A sum of squares for the XY model in a field on an infinite chain of period two

Each site has a spin ½ with Pauli matrices X, Y, Z, and a string is a product of these. H is the sum of h over all shifts of the site numbers by multiples of 2. Enclose the ground-state energy per cell, e₀, for
  (a) h = X₁X₂ + X₂X₃ − 3Y₁Y₂ + 2Y₂Y₃ − 3Z₁ − 3Z₂
  (b) h = 2X₁X₂ + 2X₂X₃ + Y₁Y₂ + Y₂Y₃ − 2Z₁ − 2Z₂
  (c) h = 3X₁X₂ + 2X₂X₃ + Y₁Y₂ + 2Y₂Y₃ − 2X₁ − X₂

Bounds are rounded outwards (lower ones down, upper ones up). Unless stated otherwise, percentages come from the rounded numbers as printed.

(a) Giving each term its own lowest eigenvalue, e₀ ≥ −13. The aim is to write the energy as a constant plus squares A†A, whose means cannot be negative. H is unchanged by shifts. Average the ground state over them, and write ≃ between operators that then have equal means. In A†A, two strings with real coefficients leave a cross term only if they commute, and a relative factor i reverses that. Take
  A₁ = 5 + 8Y₂Y₃ − 2Z₂ − 5iY₂X₃ − 4iY₂Z₃X₄
    A₁†A₁ = 134 + 80Y₂Y₃ − 20Z₂ − 80Z₃ + 64X₃X₄ + 20X₂X₃ + 16X₂Z₃X₄ ≃ 134 + 80Y₂Y₃ − 20Z₂ − 80Z₁ + 64X₁X₂ + 20X₂X₃ + 16X₂Z₃X₄
  A₂ = 12 − 10Y₃Y₄ − 8Z₄ + 3iX₃Y₄ + 2iX₂Z₃Y₄
    A₂†A₂ = 321 − 240Y₃Y₄ − 192Z₄ − 60Z₃ + 40X₂X₃ − 48X₃X₄ − 32X₂Z₃X₄ ≃ 321 − 240Y₁Y₂ − 192Z₂ − 60Z₁ + 40X₂X₃ − 48X₁X₂ − 32X₂Z₃X₄
Let W = 2A₁†A₁ + A₂†A₂, and compare it with the energy term by term:
operator | coefficient in W | in 80h
X₁X₂ | 2·64 − 48 = 80 | 80
X₂X₃ | 2·20 + 40 = 80 | 80
Y₁Y₂ | −240 | −240
Y₂Y₃ | 2·80 = 160 | 160
Z₁ | 2·(−80) − 60 = −220 | −240
Z₂ | 2·(−20) − 192 = −232 | −240
X₂Z₃X₄ | 2·16 − 32 = 0 | 0
1 | 2·134 + 321 = 589 | 0
So 80h ≃ W − 589 − 20Z₁ − 8Z₂. As ⟨W⟩ ≥ 0 and no string's mean exceeds 1 in size, e₀ ≥ (−589 − 20 − 8)/80 = −7.7125.

For an upper bound, take the state (unnormalized, with Z = 1 on ↑), repeated every two sites:
  3|↑↑⟩ − |↓↓⟩ on sites 1 and 2, with ⟨X₁⟩ = ⟨Y₁⟩ = ⟨X₂⟩ = ⟨Y₂⟩ = 0, ⟨Z₁⟩ = ⟨Z₂⟩ = 4/5, ⟨X₁X₂⟩ = −3/5, ⟨Y₁Y₂⟩ = 3/5
A term's mean is the product of its parts' means in the blocks. This gives ⟨h⟩ = −3/5 − 3·(3/5) − 3·(4/5) − 3·(4/5) = −36/5 = −7.2.

Hence −7.7125 ≤ e₀ ≤ −7.2, a gap of 7.1% of the trial energy's depth below the spectrum's mean (at 0). A ring of 12 sites gives −7.435 (uncertified). Of the unrounded lower bound's slack in that ring, in shares rounded to add up, the squares in turn hold 50%, 20%, and the leftover terms 30%.

(b) Term by term, e₀ ≥ −10. Average as before. Take
  A₁ = 4 − Y₁Y₂ − 5Z₃ + 2iY₂X₃ − 4iY₃X₄ + 4iY₃Z₄X₅ − Y₁Y₃
    A₁†A₁ = 79 − 8Y₁Y₂ − 40Z₃ − 8Y₁Y₃ + 6Y₁Y₂Z₃ + 22Y₂Y₃ + 40X₃X₄ − 40X₃Z₄X₅ ≃ 79 − 8Y₁Y₂ − 40Z₁ − 8Y₁Y₃ + 6Y₁Y₂Z₃ + 22Y₂Y₃ + 40X₁X₂ − 40X₁Z₂X₃
  A₂ = 8 + 5X₂X₃ + 3Y₁Y₂ + Y₂Y₃ − 5Z₂ − Z₃ − 4iX₁Y₂
    A₂†A₂ = 141 + 80X₂X₃ + 48Y₁Y₂ + 16Y₂Y₃ − 80Z₂ − 16Z₃ + 40X₁Z₂X₃ + 6Y₁Y₃ − 6Y₁Y₂Z₃ − 24Z₁ + 40X₁X₂ ≃ 141 + 80X₂X₃ + 48Y₁Y₂ + 16Y₂Y₃ − 80Z₂ − 40Z₁ + 40X₁Z₂X₃ + 6Y₁Y₃ − 6Y₁Y₂Z₃ + 40X₁X₂
Let W = A₁†A₁ + A₂†A₂:
operator | in W | in 40h
X₁X₂ | 40 + 40 = 80 | 80
X₂X₃ | 80 | 80
Y₁Y₂ | −8 + 48 = 40 | 40
Y₂Y₃ | 22 + 16 = 38 | 40
Z₁ | −40 − 40 = −80 | −80
Z₂ | −80 | −80
Y₁Y₃ | −8 + 6 = −2 | 0
Y₁Y₂Z₃ | 6 − 6 = 0 | 0
X₁Z₂X₃ | −40 + 40 = 0 | 0
1 | 79 + 141 = 220 | 0
So 40h ≃ W − 220 + 2Y₂Y₃ + 2Y₁Y₃. Thus e₀ ≥ (−220 − 2 − 2)/40 = −28/5 = −5.6.

For an upper bound, take the state, repeated every two sites:
  3|↑↑⟩ − 2|↑↓⟩ + 2|↓↑⟩ − |↓↓⟩ on sites 2 and 3, with ⟨X₂⟩ = 8/9, ⟨Y₂⟩ = ⟨Y₃⟩ = 0, ⟨Z₂⟩ = ⟨Z₃⟩ = 4/9, ⟨X₃⟩ = −8/9, ⟨X₂X₃⟩ = −7/9, ⟨Y₂Y₃⟩ = −1/9
This gives ⟨h⟩ = 2·(−8/9)·(8/9) + 2·(−7/9) − 1/9 − 2·(4/9) − 2·(4/9) = −407/81 ≤ −5.0246.

Hence −5.6 ≤ e₀ ≤ −5.0246, a gap of 11% of the trial energy's depth below the spectrum's mean (at 0). A ring of 12 sites gives −5.082. The squares hold 53%, 29%, and the leftover terms 18%.

(c) Term by term, e₀ ≥ −11. Average as before. Take
  A₁ = 4 + X₂X₃ + X₄X₅ + Y₃Y₄ − 4X₃ − 2X₄ − iY₂Z₃
    A₁†A₁ = 40 + 8X₂X₃ + 8X₄X₅ + 8Y₃Y₄ − 32X₃ − 16X₄ + 2X₂X₃X₄X₅ − 8X₂ − 4X₂X₃X₄ − 8X₃X₄X₅ − 4X₅ + 2Y₂X₃Y₄ + 16X₃X₄ + 8Y₂Y₃ ≃ 40 + 16X₂X₃ + 8Y₁Y₂ − 36X₁ − 24X₂ + 2X₂X₃X₄X₅ − 4X₂X₃X₄ − 8X₁X₂X₃ + 2Y₂X₃Y₄ + 16X₁X₂ + 8Y₂Y₃
  A₂ = 5 + 4X₂X₃ + 2Y₃Y₄ + X₄ + iY₂Z₃
    A₂†A₂ = 47 + 40X₂X₃ + 20Y₃Y₄ + 10X₄ + 8X₂X₃X₄ − 4Y₂X₃Y₄ ≃ 47 + 40X₂X₃ + 20Y₁Y₂ + 10X₂ + 8X₂X₃X₄ − 4Y₂X₃Y₄
  A₃ = 7X₃ + 6X₄ + 5iY₂Z₃ + 2iX₁Z₂Y₃ + 2Z₄Z₅
    A₃†A₃ = 118 + 84X₃X₄ + 70Y₂Y₃ − 28X₁Z₂Z₃ + 28X₃Z₄Z₅ + 20X₁X₂X₃ ≃ 118 + 84X₁X₂ + 70Y₂Y₃ + 20X₁X₂X₃
Let W = 10A₁†A₁ + 5A₂†A₂ + 4A₃†A₃:
operator | in W | in 180h
X₁X₂ | 10·16 + 4·84 = 496 | 540
X₂X₃ | 10·16 + 5·40 = 360 | 360
Y₁Y₂ | 10·8 + 5·20 = 180 | 180
Y₂Y₃ | 10·8 + 4·70 = 360 | 360
X₁ | 10·(−36) = −360 | −360
X₂ | 10·(−24) + 5·10 = −190 | −180
X₂X₃X₄X₅ | 10·2 = 20 | 0
X₂X₃X₄ | 10·(−4) + 5·8 = 0 | 0
X₁X₂X₃ | 10·(−8) + 4·20 = 0 | 0
Y₂X₃Y₄ | 10·2 + 5·(−4) = 0 | 0
1 | 10·40 + 5·47 + 4·118 = 1107 | 0
So 180h ≃ W − 1107 + 44X₁X₂ + 10X₂ − 20X₂X₃X₄X₅. Thus e₀ ≥ (−1107 − 44 − 10 − 20)/180 = −1181/180 ≥ −6.5612.

For an upper bound, start from the uniform mixture with X₁ = 1, X₁X₂ = −1, repeated every two sites. With c = cos θ and s = sin θ, U = exp(iθG/2) has U†PU = cP + i·sPG if P anticommutes with G. Apply U, with all its repeats, in turn for
  G = Y₂Z₃, c₁ = 24/25, s₁ = 7/25
  G = Z₁Y₂, c₂ = 40/41, s₂ = 9/41
Only products of the fixed strings have nonzero means in the starting state, so ⟨X₁X₂⟩ = −c₁² = −576/625, ⟨X₂X₃⟩ = −c₂² = −1600/1681, ⟨Y₁Y₂⟩ = −c₁s₂ = −216/1025, ⟨Y₂Y₃⟩ = −s₁c₂ = −56/205, ⟨X₁⟩ = c₁c₂ = 192/205, ⟨X₂⟩ = −c₁c₂ = −192/205. This gives ⟨h⟩ = 3·(−576/625) + 2·(−1600/1681) − 216/1025 + 2·(−56/205) − 2·(192/205) + 192/205 ≤ −6.3620.

Hence −6.5612 ≤ e₀ ≤ −6.3620, a gap of 3.1% of the trial energy's depth below the spectrum's mean (at 0). A ring of 12 sites gives −6.391. The squares hold 15%, 43%, 25%, and the leftover terms 17%.